Frustrating spins 1 on a triply bridged pair of tetrahedra

All 8 sites have spin s = 1. H = Σ J Sᵢ·Sⱼ over 15 bonds:
J = 1 on 2–7, 3–6, 4–5
J = −1 on 1–2, 1–3, 1–4, 5–8, 6–8, 7–8
J = x on 2–3, 2–4, 3–4, 5–6, 5–7, 6–7
As x rises from 0, bound the first point x* at which the ground state's total spin changes.

Bounds are rounded outwards (lower ones down, upper ones up), and the intercepts and slopes of the states' lines are rounded up.

Write H = A + xB. For x ≤ 0, Lieb–Mattis applies to the sublattices {1,2,3,4} and {5,6,7,8}, of spins 4×1 = 4 and 4×1 = 4, so S = 0. Let E be the lowest energy with S = 0, and F that of the other 8 sectors. Certified diagonalization (<0.1 s) gives, at x = 0:
S | multiplets | energy ≥ | slope ⟨B⟩ ≤
0 | 91 | −10.494 | 4.775
1 | 232 | −10.299 | 4.832
2 | 280 | −9.904 | 4.952
3 | 238 | −9.299 | 5.121
The 5 sectors left out have energy ≥ −8.486.

Split B into solvable pieces, with S(…) summing spins:
  0.5 S(2,3,4)² ≥ 0; likewise S(5,6,7)²
Subtract the squares' s(s+1) terms, 3×2 = 6. So B ≥ −6. By Weyl, F ≥ −10.299 − 6x while E's state at x = 0 gives E ≤ −10.493 + 4.775x, so x* ≥ 0.194/10.775 ≥ 0.0180.

E and F are concave, so they lie above their chords and below their states' lines ⟨A⟩ + x⟨B⟩. The spin holds while one of E's lines is under F's chords, and has changed once one of F's lines is under E's chords.
x = 2: E ≥ −14.348 with line −5.13 − 4.608x, and F ≥ −14.235 (S = 1) with line −4.864 − 4.685x.
  −10.493 + 4.775x minus F's chord is −0.194 at 0 and 13.292 at 2, so x* ≥ 2×0.194/13.486 ≥ 0.028.
x = 1: E ≥ −10.301 with line −7.008 − 3.291x, and F ≥ −10.112 (S = 1) with line −6.734 − 3.377x.
  −10.493 + 4.775x minus F's chord is −0.194 at 0 and 4.394 at 1, so x* ≥ 1×0.194/4.588 ≥ 0.042.
x = 0.5: E ≥ −9.169 with line −8.938 − 0.459x, and F ≥ −8.938 (S = 1) with line −8.695 − 0.484x.
  −10.493 + 4.775x minus F's chord is −0.194 at 0 and 0.8325 at 0.5, so x* ≥ 0.5×0.194/1.0265 ≥ 0.094.
x = 0.2: E ≥ −9.647 with line −10.347 + 3.502x, and F ≥ −9.437 (S = 1) with line −10.157 + 3.603x.
  [0, 0.2] is safe: at worst, where two of E's lines meet at 0.146/1.273, −9.945 < −9.805.
  −10.347 + 3.502x minus F's chord is −0.2096 at 0.2 and 0.342 at 0.5, so x* ≥ 0.2 + 0.3×0.2096/0.5516 ≥ 0.31.
x = 0.4: E ≥ −9.1884 with line −9.5488 + 0.9013x, and F ≥ −8.959 (S = 1) with line −9.341 + 0.9553x.
  [0.2, 0.4] is safe: at worst, where two of E's lines meet at 0.7982/2.6007, −9.272 < −9.182.
  [0.4, 0.5] is safe: at worst, where two of E's lines meet at 0.6108/1.3603, −9.144 < −8.949.
  −8.938 − 0.459x minus F's chord is −0.2295 at 0.5 and 0.715 at 1, so x* ≥ 0.5 + 0.5×0.2295/0.9445 ≥ 0.62.
x = 0.8: E ≥ −9.6986 with line −7.5614 − 2.6713x, and F ≥ −9.4914 (S = 1) with line −7.2777 − 2.767x.
  [0.5, 0.8] is safe: at worst, where two of E's lines meet at 1.3766/2.2123, −9.223 < −9.164.
  [0.8, 1] is safe: at worst, where two of E's lines meet at 0.5534/0.6197, −9.946 < −9.781.
  −7.008 − 3.291x minus F's chord is −0.187 at 1 and 0.645 at 2, so x* ≥ 1 + 1×0.187/0.832 ≥ 1.22.
x = 1.5: E ≥ −12.1693 with line −6.0357 − 4.0889x, and F ≥ −12.0188 (S = 1) with line −5.7754 − 4.1621x.
  [1, 1.5] is safe: at worst, where two of E's lines meet at 0.9723/0.7979, −11.018 < −10.946.
  [1.5, 2] is safe: at worst, where two of E's lines meet at 0.9057/0.5191, −13.169 < −13.104.

So S = 0 for every x up to 2, and x* is larger, if it exists. Classical spins start to cant near 0.333. Further diagonalization finds a ground state with S = 0 at x = 3, 5 and 10.